Four bosons on a ring with two barriers

Four bosons (ħ = m = 1) move in the continuum on a ring of circumference 6, with −3 ≤ x ≤ 3, in the potential v(x) = 0.5χ[−1.25, −0.75] + 2χ[0.5, 1.5], where χ is 1 on its interval and 0 elsewhere. They have the Gaussian repulsion w(r) = 2 exp(−r²) along the chord r = (6/π)|sin(πΔx/6)|. E is the lowest level without flux. What does a flux Φ of half a quantum do?

Bounds, including those on w and one-particle levels, are rounded outwards (lower ones down, upper ones up). Tabulated gaps come from the printed numbers.

The lowest one-particle levels are:
Φ | orbital | free wavenumber | energy to first order in v | certified at least
0 | 1 | 0 | 0 + 0.375 | 0.172
0 | 2, 3 | ±(1/3)π | 0.548 + 0.375 ± 0.258 | 0.662, 1.069
½ | 1, 2 | ±(1/6)π | 0.137 + 0.375 ± 0.300 | 0.198, 0.542
Dropping w gives E ≥ 4 × 0.172 = 0.688, and w ≥ w(6/π) ≥ 0.052 for each of six pairs raises that to 1.000.

A preliminary trial state gives E ≤ 4.17. Bazley's inequality w ≥ P[P(w + c)⁻¹P]⁻¹P − c holds for any projection P and shift c > 0. If P keeps the orbital products with energy under the cutoff 4.17 + 6c, all others stay at or above 4.17, and a finite matrix gives the bound. Projected singly, the pairs in the orbitals (1,1,1,1), even or odd under exchange, would trade means for harmonic means:
pair | number | ⟨w⟩ | 1/⟨1/(w + 0.3)⟩ − 0.3
(1,1) even | 6 | 0.850 | 0.447
First order is about 0.688 + 6 × 0.850 ≈ 5.788. The cutoff 5.97 keeps 39 states and gives 4.080. The best trial state's main configurations in the first eight orbitals have these uncertified weights.
orbitals | energy | in that matrix's lowest state | in the best trial state
(1,1,1,1) | 4 × 0.172 = 0.688 | 0.4722 | 0.4761
(1,1,1,3) | 3 × 0.172 + 1.069 = 1.585 | 0.2687 | 0.2597
(1,1,2,2) | 2 × 0.172 + 2 × 0.662 = 1.668 | 0.0986 | 0.0998
(1,1,1,2) | 3 × 0.172 + 0.662 = 1.178 | 0.0684 | 0.0685
(1,3,3,3) | 0.172 + 3 × 1.069 = 3.379 | 0.0170 | 0.0193
(1,2,2,2) | 0.172 + 3 × 0.662 = 2.158 | 0.0136 | 0.0131
(2,2,2,2) | 4 × 0.662 = 2.648 | 0.0141 | 0.0127
all others | – | 0.0474 | 0.0508

Rayleigh–Ritz gives upper bounds, and gaps are relative to w's effect, 3.48.
c | cutoff | states | lower | upper | gap | time
0.3 | 5.97 | 39 | 4.08 | 4.20 | 3.4% | 30 ms
1 | 10.17 | 112 | 4.1627 | 4.1662 | 0.10% | 40 ms
2 | 16.17 | 275 | 4.16489 | 4.16512 | 0.0066% | 0.10 s
5 | 34.17 | 1130 | 4.165001 | 4.165092 | 0.0026% | 1.2 s
So 4.165001 ≤ E ≤ 4.165092. Even without w, the enclosures of the orbital energies would leave a gap of 3.7×10⁻⁵. The trial state has ⟨Σw⟩ ≈ 2.86 and largest natural occupations 3.425, 0.375, 0.165, 0.022.

The same method encloses the other state.
state | bound without w | main orbitals and weight | lower | upper | minus E
lowest level at Φ = ½ | 0.792 | (1,1,1,1), 30% | 4.469924 | 4.469996 | [0.304832, 0.304995]
The flux raises the ground state by between 0.304832 and 0.304995.

Other repulsions give:
w | ground state at Φ = 0 | at Φ = ½ | shift
0.2 exp(−r²) | [1.16575, 1.16581] | [1.31787, 1.31791] | [0.15206, 0.15216]
0.5 exp(−r²) | [1.77612, 1.77619] | [1.98511, 1.98516] | [0.20892, 0.20904]
exp(−r²) | [2.64917, 2.64926] | [2.91084, 2.91090] | [0.26158, 0.26173]
3 exp(−r²) | [5.53677, 5.53694] | [5.86029, 5.86047] | [0.32335, 0.32370]